3-state Potts model on the stretched triangular lattice, with J₁, J₂, J₃, J₄ and J₅

The infinite stretched triangular lattice consists of the integer points (x, y) with x + y even, with metric R² = x² + 5y². Each site has one of 3 colours s, and H = Σ J δ(sᵢ, sⱼ), counting each pair once, with couplings labelled by symmetry class.

class | R² | example | pairs per site
1 | 4 | (0,0) to (2,0) | 1
2 | 6 | (0,0) to (1,1) | 2
3 | 14 | (0,0) to (3,1) | 2
4 | 16 | (0,0) to (4,0) | 1
5 | 20 | (0,0) to (0,2) | 1

Bound the ground-state energy per site, E₀, for (J₁, J₂, J₃, J₄, J₅) = (−20, −2, 7, 11, 11), (10, 11, 3, 4, 2), (10, 2, 5, −2, 1) and (3, 3, 3, 2, −3).

With spatial averages P = ⟨δ(sᵢ, sⱼ)⟩, the energy per site is E = J₁P₁ + 2J₂P₂ + 2J₃P₃ + J₄P₄ + J₅P₅. An inequality that holds in every state of a small cluster can be averaged over all the cluster's symmetry images. That makes it a linear constraint on these moments in any configuration, periodic or not. Below, a, b, c, … are the values on a cluster's sites, in order, and brackets give the classes of their pairs. Each step adds a constraint that the last optimum violates, and minimizes E again. The steps were picked from a wider search, with the final certificate known.

For (−20, −2, 7, 11, 11), E = −20P₁ − 4P₂ + 14P₃ + 11P₄ + 11P₅. Term by term, E ≥ −24 at the moments (P₁, P₂, P₃, P₄, P₅) = (1, 1, 0, 0, 0).
On the straight row a (−2,0), b (0,0), c (2,0) [ab, bc in class 1; ac in 4], weights 1, −1, 1 give ⟨Σ N²⟩ = 3 − 4P₁ + 2P₄ ≥ 1, or L₁ = 1 − 2P₁ + P₄ ≥ 0. Here N is the total weight of the sites of one colour, and 3 integers with a given sum have the least Σ N² when as equal as possible. It was −1 at the last optimum; now linear programming gives E ≥ −14 at (1/2, 1, 0, 0, 0).
On the triangle a (0,0), b (1,1), c (0,2) [ab, bc in 2; ac in 5], weights 1, −1, 1 give ⟨Σ N²⟩ = 3 − 4P₂ + 2P₅ ≥ 1, or L₂ = 1 − 2P₂ + P₅ ≥ 0. It was −1; now E ≥ −12 at (1/2, 1/2, 0, 0, 0).
On a (0,0), b (1,1), c (3,1), d (0,2) [bc in 1; ab, bd in 2; ac, cd in 3; ad in 5], weights 1, −1, 1, 1 give ⟨Σ N²⟩ = 4 − 2P₁ − 4P₂ + 4P₃ + 2P₅ ≥ 1+1, or L₃ = 1 − P₁ − 2P₂ + 2P₃ + P₅ ≥ 0. It was −1/2; now E ≥ −11 at (1/2, 1/4, 0, 0, 0).
On a (1,−1), b (0,0), c (4,0), d (1,1) [ab, bd in 2; ac, cd in 3; bc in 4; ad in 5], unit weights give ⟨Σ N²⟩ = 4 + 4P₂ + 4P₃ + 2P₄ + 2P₅ ≥ 4+1+1, or L₄ = −1 + 2P₂ + 2P₃ + P₄ + P₅ ≥ 0. It was −1/2; now E ≥ −39/4 at (1/2, 3/8, 1/8, 0, 0).
The certificate is E + 39/4 = (31/4)L₁ + (9/2)L₃ + (5/2)L₄ + (3/4)P₄ + 4P₅, in which no term is negative. From above, a search of periodic cells suggests colour 1 where 3x + 4y ≡ 0, 1, 3, 4, 6, 7, 10, 21 mod 24; colour 2 for 2, 13, 16, 17, 19, 20, 22, 23; otherwise colour 3 (24-site cell). Per cell 12 of 24, 18 of 48, 6 of 48, 0 of 24 and 0 of 24 pairs are alike, which matches the optimum, so E₀ = −39/4.
Relative to the ordering energy (a uniformly random configuration’s energy minus this one’s), 4 + 39/4 = 55/4, the gap went 104%, 31%, 16%, 9.1%, 0, and dropping one constraint reopens it to 56% (L₁), 16% (L₃) or 9.1% (L₄). For general couplings the multipliers are (J₂ − 2J₁ − J₃)/4 on L₁, (J₃ − J₂)/2 on L₃, (J₂ + J₃)/2 on L₄, (2J₁ − 3J₂ − J₃ + 4J₄)/4 on P₄ and J₅ − J₃ on P₅. Varying J₃ alone, the proof holds for 2 ≤ J₃ ≤ 10. Above 10 the structure is beaten by colour 1 where y ≡ 0 mod 3; colour 2 for 2; otherwise colour 3 (3-site cell), with moments (1, 0, 0, 1, 0).

For (10, 11, 3, 4, 2), E = 10P₁ + 22P₂ + 6P₃ + 4P₄ + 2P₅. With L₁ to L₄, E ≥ 2 at (0, 0, 0, 0, 1).
On the parallelogram a (0,0), b (2,0), c (−1,1), d (1,1) [ab, cd in 1; ac, ad, bd in 2; bc in 3], unit weights give ⟨Σ N²⟩ = 4 + 4P₁ + 6P₂ + 2P₃ ≥ 4+1+1, or L₅ = −1 + 2P₁ + 3P₂ + P₃ ≥ 0. It was −1; now E ≥ 11/2 at (1/4, 0, 1/2, 0, 0).
On the rhombus a (1,−1), b (0,0), c (2,0), d (1,1) [bc in 1; ab, ac, bd, cd in 2; ad in 5], unit weights give ⟨Σ N²⟩ = 4 + 2P₁ + 8P₂ + 2P₅ ≥ 4+1+1, or L₆ = −1 + P₁ + 4P₂ + P₅ ≥ 0. It was −3/4; now E ≥ 32/5 at (2/5, 0, 1/5, 0, 3/5).
On a (0,0), b (2,0), c (−1,1), d (3,1) [ab in 1; ac, bd in 2; ad, bc in 3; cd in 4], unit weights give ⟨Σ N²⟩ = 4 + 2P₁ + 4P₂ + 4P₃ + 2P₄ ≥ 4+1+1, or L₇ = −1 + P₁ + 2P₂ + 2P₃ + P₄ ≥ 0. It was −1/5; now E ≥ 20/3 at (1/3, 0, 1/3, 0, 2/3).
On a (−2,0), b (0,0), c (2,0), d (−1,1), e (1,1) [ab, bc, de in 1; ad, bd, be, ce in 2; ae, cd in 3; ac in 4], unit weights give ⟨Σ N²⟩ = 5 + 6P₁ + 8P₂ + 4P₃ + 2P₄ ≥ 4+4+1, or L₈ = −2 + 3P₁ + 4P₂ + 2P₃ + P₄ ≥ 0. It was −1/3; now E ≥ 15/2 at (1/2, 0, 1/4, 0, 1/2).
The certificate is E − 15/2 = (1/2)L₁ + 2L₆ + 3L₈ + 2P₂ + (1/2)P₄. Take colour 1 where 5x − y ≡ 0, 2 mod 12; colour 2 for 4, 6; otherwise colour 3 (6-site cell). Per cell 3 of 6, 0 of 12, 3 of 12, 0 of 6 and 3 of 6 pairs are alike, which matches the optimum, so E₀ = 15/2.
Relative to the ordering energy, 44/3 − 15/2 = 43/6, the gap went 77%, 28%, 15%, 12%, 0, and dropping one constraint reopens it to 21% (L₆) or 12% (L₈). Dropping just L₁ costs nothing. The simpler choice of colour 1 where x ≡ 0 mod 3; colour 2 for 1; otherwise colour 3 (3-site cell) has moments (0, 0, 1, 0, 1), so the certificate's nonzero term is L₁ = 1, and it lies (1/2)·1 = 1/2 above the lower bound.

For (10, 2, 5, −2, 1), E = 10P₁ + 4P₂ + 10P₃ − 2P₄ + P₅. With L₁ to L₈, E ≥ −2/3 at (0, 1/3, 0, 1, 0).
On (0,0), (4,0), (1,1) [ac in 2; bc in 3; ab in 4], weights −1, 1, 1 give ⟨Σ N²⟩ = 3 − 2P₂ + 2P₃ − 2P₄ ≥ 1, or L₉ = 1 − P₂ + P₃ − P₄ ≥ 0. It was −1/3; now E ≥ 0 at (0, 1/3, 0, 2/3, 0).
On the sites of L₃, unit weights give ⟨Σ N²⟩ = 4 + 2P₁ + 4P₂ + 4P₃ + 2P₅ ≥ 4+1+1, or L₁₀ = −1 + P₁ + 2P₂ + 2P₃ + P₅ ≥ 0. It was −1/3; now E ≥ 1/3 at (0, 1/3, 0, 2/3, 1/3).
On a (1,−1), b (−2,0), c (0,0), d (4,0), e (1,1), with [ab] for δ(a, b), add these lines, whose means follow the arrows:
  [bc] → P₁
  −([ac] + [ce]) → −2P₂
  2([ad] + [de]) + [ab] + [be] → 6P₃
  −2[cd] → −2P₄
  [ae] → P₅
Over 3⁵ states the least sum is −1, so L₁₁ = 1 + P₁ − 2P₂ + 6P₃ − 2P₄ + P₅ ≥ 0. It was −2/3; now E ≥ 1 at (0, 1/3, 0, 2/3, 1).
The certificate is E − 1 = 2L₅ + L₁₁ + 5P₁ + 2P₃. Take colour 1 where x ≡ 0, 1, 5 mod 9; colour 2 for 3, 4, 8; otherwise colour 3 (9-site cell). Per cell 0 of 9, 6 of 18, 0 of 18, 6 of 9 and 9 of 9 pairs are alike, which matches the optimum, so E₀ = 1.
Relative to the ordering energy, 23/3 − 1 = 20/3, the gap went 25%, 15%, 10%, 0, and dropping one constraint reopens it to 5.0% (L₅) or 10% (L₁₁). For general couplings the multipliers are (2J₂ − J₄)/3 on L₅, −J₄/2 on L₁₁, (6J₁ − 8J₂ + 7J₄)/6 on P₁, (6J₃ + 10J₄ − 2J₂)/3 on P₃ and (−J₄ − 2J₅)/2 on (1 − P₅). Varying J₄ alone, the proof holds for −13/5 ≤ J₄ ≤ −2.

For (3, 3, 3, 2, −3), E = 3P₁ + 6P₂ + 6P₃ + 2P₄ − 3P₅. With L₁ to L₁₁, E ≥ −1/2 at (1/2, 0, 0, 1/2, 1).
On a (−2,0), b (0,0), c (2,0), d (−1,1), e (1,1), add:
  2[de] + [ab] + [bc] → 4P₁
  2([ad] + [bd] + [be] + [ce]) → 8P₂
  2([ae] + [cd]) → 4P₃
  [ac] → P₄
Over 3⁵ states the least sum is 3, so L₁₂ = −3 + 4P₁ + 8P₂ + 4P₃ + P₄ ≥ 0. It was −1/2; now E ≥ −1/3 at (1/3, 1/6, 0, 1/3, 1).
The certificate is E + 1/3 = (5/3)L₇ + (1/3)L₁₂ + (4/3)P₃ + 3(1 − P₅). Take colour 1 where x ≡ 0, 1 mod 6; colour 2 for 2, 4; otherwise colour 3 (6-site cell). Per cell 2 of 6, 2 of 12, 0 of 12, 2 of 6 and 6 of 6 pairs are alike, which matches the optimum, so E₀ = −1/3.
Relative to the ordering energy, 14/3 + 1/3 = 5, the gap went 3.3%, 0, and dropping one constraint reopens it to 8.3% (L₇) or 3.3% (L₁₂). The simpler choice of colour 1 where x ≡ 0 mod 4; colour 2 for 2; otherwise colour 3 (4-site cell) has moments (1/2, 0, 0, 1, 1), so the certificate's nonzero term is L₇ = 1/2, and it lies (5/3)·(1/2) = 5/6 above the lower bound.

The searches whose results were kept took 0.6 s.